Four protons and five neutrons in the 0h11/2 shell with a delta force: bounds on the lowest I = 21/2, T = 1/2 level

Four protons and five neutrons occupy one j = 11/2 orbit, a finite basis of 24 states. In MeV,
H = −2 n₀ − 1.02 n₁ − 0.49 n₂ − 0.42 n₃ − 0.26 n₄ − 0.32 n₅ − 0.16 n₆ − 0.3 n₇ − 0.11 n₈ − 0.35 n₉ − 0.06 n₁₀ − 0.66 n₁₁,
where n_J counts the pairs of angular momentum J = 0, …, 11 (isospin 1 for even J, 0 for odd). The pair energies are those of an attractive contact force, scaled and rounded. Bound E, the lowest of the 545 levels with total spin I = 21/2 and isospin T = 1/2.

Bounds are rounded outwards (lower ones down, upper ones up), and the certificate's collected terms down. Gaps and percentages come from the printed numbers.

⟨H⟩ depends only on the mean n_J ≥ 0, so minimizing it under any conditions that every state obeys bounds E from below. There are 9·8/2 = 36 pairs, so E ≥ 36·(−2) = −72. Written as a sum over pairs, T² fixes Y = n₀ + n₂ + n₄ + n₆ + n₈ + n₁₀ at T(T + 1)/2 + 3·9·7/8 = 24. Likewise I² fixes X = 2 n₁ + 6 n₂ + 12 n₃ + 20 n₄ + 30 n₅ + 42 n₆ + 56 n₇ + 72 n₈ + 90 n₉ + 110 n₁₀ + 132 n₁₁ at I(I + 1) + 9·7·j(j + 1) = 483/4 + 9009/4 = 2373. These sum rules give −42.01, at n₀ ≈ 16.83, n₁₀ ≈ 7.17 and n₁₁ = 12.

The square of the rank-k multipole operator (k = 2, …, 11) can't be negative. Recoupled into pairs, it is G_k = 9 + 2 Σ R_k(J) n_J ≥ 0, with R_k(J) = −12(−1)^J{11/2 11/2 J; 11/2 11/2 k} (a 6j symbol). The isovector one (k ≥ 1) is G′_k = 27 + 2 (Σ_(J even) − 3 Σ_(J odd)) R_k(J) n_J ≥ 0. The SO(5) quasi-spin Casimir gives n₀ = [(9 − v)(21 − v)/4 + t(t + 1) − 3/4]/12 at seniority v and reduced isospin t. State counting allows (v, t) = (3, 3/2), (3, 1/2), (5, 5/2), (5, 3/2) and (5, 1/2), with n₀ = 5/2, 9/4, 2, 19/12 and 4/3, and three more, down to 0, so n₀ ≤ 5/2.

Of these 22 inequalities the minimum violates twelve. Each step imposes the violated one that raises the bound most. Only the closest runners-up are named, and bounds come from the unrounded minima.
1. Imposing n₀ ≤ 5/2 gives E ≥ −20.73, at n₀ = 5/2, n₂ = 197/13, n₁₀ = 165/26 and n₁₁ = 12. In its place, G₅ (which was −28) would give −28.59, G₉ (which was −25) would give −29.15 and G₇ (which was −25) would give −29.22.
2. G₃ = 9 − (6006 n₀ + 4998 n₁ + 3198 n₂ + 1006 n₃ − 1058 n₄ − 2450 n₅ − 2730 n₆ − 1722 n₇ + 294 n₈ + 2358 n₉ + 2574 n₁₀ − 2178 n₁₁)/3003 is −8.87 there. Imposing G₃ ≥ 0 gives E ≥ −19.89, at n₀ = 5/2, n₂ ≈ 12.10, n₆ ≈ 4.67, n₁₀ ≈ 4.73 and n₁₁ = 12. In its place, G₁₁ (which was −14) would give −19.94, G′₁ (which was −60) would give −20.00 and G′₃ (which was −26) would give −20.12.
3. G′₁ = 27 − (286 n₀ − 834 n₁ + 262 n₂ − 714 n₃ + 206 n₄ − 498 n₅ + 118 n₆ − 186 n₇ − 2 n₈ + 222 n₉ − 154 n₁₀ + 726 n₁₁)/143 is −59.9 there. Imposing G′₁ ≥ 0 gives E ≥ −18.32, at n₀ = 5/2, n₁ ≈ 4.11, n₂ ≈ 3.95, n₆ ≈ 9.27, n₁₀ ≈ 8.28 and n₁₁ ≈ 7.89. In its place, G₁₁ (which was −11) would give −18.86.
4. G′₂ = 27 + (10010 n₀ − 27510 n₁ + 7562 n₂ − 15990 n₃ + 2690 n₄ + 210 n₅ − 2590 n₆ + 13314 n₇ − 5110 n₈ + 12090 n₉ − 550 n₁₀ − 18150 n₁₁)/5005 is −19 there. Imposing G′₂ ≥ 0 gives E ≥ −17.29, at n₀ = 5/2, n₁ ≈ 2.79, n₂ ≈ 4.92, n₆ ≈ 7.79, n₇ ≈ 2.27, n₁₀ ≈ 8.79 and n₁₁ ≈ 6.94. In its place, G′₁₁ (which was −4.1) would give −17.67.
5. G₅ = 9 − (14586 n₀ + 8466 n₁ − 102 n₂ − 5950 n₃ − 5695 n₄ − 307 n₅ + 4953 n₆ + 4269 n₇ − 2445 n₈ − 5625 n₉ + 4851 n₁₀ − 1089 n₁₁)/7293 is −10.6 there. Imposing G₅ ≥ 0 gives E ≥ −17.09, at n₀ = 5/2, n₁ ≈ 2.985, n₂ ≈ 1.292, n₄ ≈ 8.978, n₆ ≈ 1.451, n₇ ≈ 1.932, n₁₀ ≈ 9.779 and n₁₁ ≈ 7.082.
6. G′₄ = 27 + (6006 n₀ − 12978 n₁ + 1614 n₂ + 3174 n₃ − 2593 n₄ + 7035 n₅ − 525 n₆ − 4977 n₇ + 2373 n₈ − 999 n₉ − 2871 n₁₀ − 3267 n₁₁)/3003 is −8.47 there. Imposing G′₄ ≥ 0 gives E ≥ −17.02, at n₀ = 5/2, n₁ ≈ 2.51, n₂ ≈ 2.30, n₄ ≈ 7.64, n₅ ≈ 1.39, n₆ ≈ 1.68, n₇ ≈ 0.872, n₁₀ ≈ 9.88 and n₁₁ ≈ 7.22. In its place, G₇ (which was −0.57) would give −17.04.
Now all 22 hold. For a certificate, subtract the conditions with rounded multipliers, collect terms, and give all 36 pairs the lowest coefficient:
H ≥ H − 1.33 (5/2 − n₀) − 0.1425 G₃ − 0.05403 G′₁ − 0.05157 G′₂ − 0.02744 G₅ − 0.008749 G′₄ − 0.4087 (Y − 24) − 0.003447 (X − 2373)
≥ 10.0466 − 0.7514 n₀ − 0.7518 n₁ − 0.7517 n₂ − 0.5503 n₃ − 0.7517 n₄ − 0.7517 n₅ − 0.7516 n₆ − 0.7517 n₇ − 0.7172 n₈ − 0.6073 n₉ − 0.7517 n₁₀ − 0.7517 n₁₁
≥ 10.0466 − 36·0.7518 ≥ −17.02.
Leaving out one group at a time, the linear program falls to −18.74 without the G′_k, to −18.12 without seniority and to −17.85 without the odd-rank G_k, and can spare the even-rank G_k.

Trial states in this sector bound E from above. One of greatest G₂, with n_J ≈ 0.80, 0.81, 3.84, 1.56, 4.79, 1.45, 3.63, 0.94, 2.84, 1.58, 8.10, 5.66, gives E ≤ −12.61. The best I = 21/2, T = 1/2 vector in 8,823 determinants (0.6 s), with n_J ≈ 2.31, 0.71, 1.50, 1.01, 3.91, 1.53, 4.04, 1.93, 4.89, 2.66, 7.35, 4.15, gives E ≤ −13.88. The best vector's excess of 3.14 MeV over −17.02 comes from the certificate's terms (multiplier times value in the unrounded state), led by 0.05157·17.5 for G′₂ (29%), 0.05403·10.5 for G′₁ (18%), 0.1425·2.83 for G₃ (13%), 0.1445·2.66 for n₉ (12%) and 1.33·0.193 for (5/2 − n₀) (8%).

For O of the form a†a†a† (T1) or a†a†a (T2), the three-body terms of O†O + OO† ≥ 0 cancel, which leaves 61 matrix conditions on the n_J, of size ≤ 12. Step 6 violates 30, above all T2 at rank 7/2 and isospin 1/2. That one implies −n₀ − 31 n₁ + 20 n₂ + 14 n₃ + 15 n₄ + 20 n₅ + 4 n₆ + n₇ + 22 n₈ + 81 n₉ − 21 n₁₀ − 19 n₁₁ ≥ 0, where step 6 has −229, and this cut alone gives −16.62. With all 61, a minimum (uncertified) has n_J ≈ 2.50, 1.44, 2.74, 0.76, 3.38, 1.19, 3.75, 1.09, 4.41, 1.92, 7.21, 5.60.
conditions | E ≥ | gap | time
sum rules | −42.01 | 703% | <1 ms
linear program | −17.02 | 79% | 4 ms
+ T1 | −16.89 | 75% | 40 ms
+ T2 | −15.61 | 43% | 0.1 s
Gaps to the upper bound are shares of the 4.00 MeV of binding below −9.88, the mean energy of all T = 1/2 states. So −15.61 ≤ E ≤ −13.88 MeV, with the lower bound from the T2 row, whose own certificate isn't printed.

Adding ⟨H⟩ ≤ −13.88 and extremizing each n_J encloses its mean in the true lowest state.
J | linear program | + T1, T2
0 | 0.14 to 2.50 | 1.12 to 2.50
1 | 0.00 to 3.87 | 0.00 to 2.58
2 | 0.00 to 8.20 | 0.12 to 4.98
3 | 0.00 to 5.37 | 0.00 to 3.36
4 | 0.00 to 11.26 | 0.00 to 8.24
5 | 0.00 to 5.80 | 0.00 to 3.88
6 | 0.00 to 10.43 | 1.43 to 7.51
7 | 0.00 to 7.38 | 0.00 to 4.96
8 | 0.00 to 16.31 | 1.47 to 13.32
9 | 0.00 to 7.58 | 0.57 to 5.65
10 | 0.08 to 12.42 | 1.94 to 9.60
11 | 2.04 to 7.43 | 2.74 to 5.99
An average state of this isospin has n₀ = 4/11, so the lowest one has at least 3.0 times as many J = 0 pairs.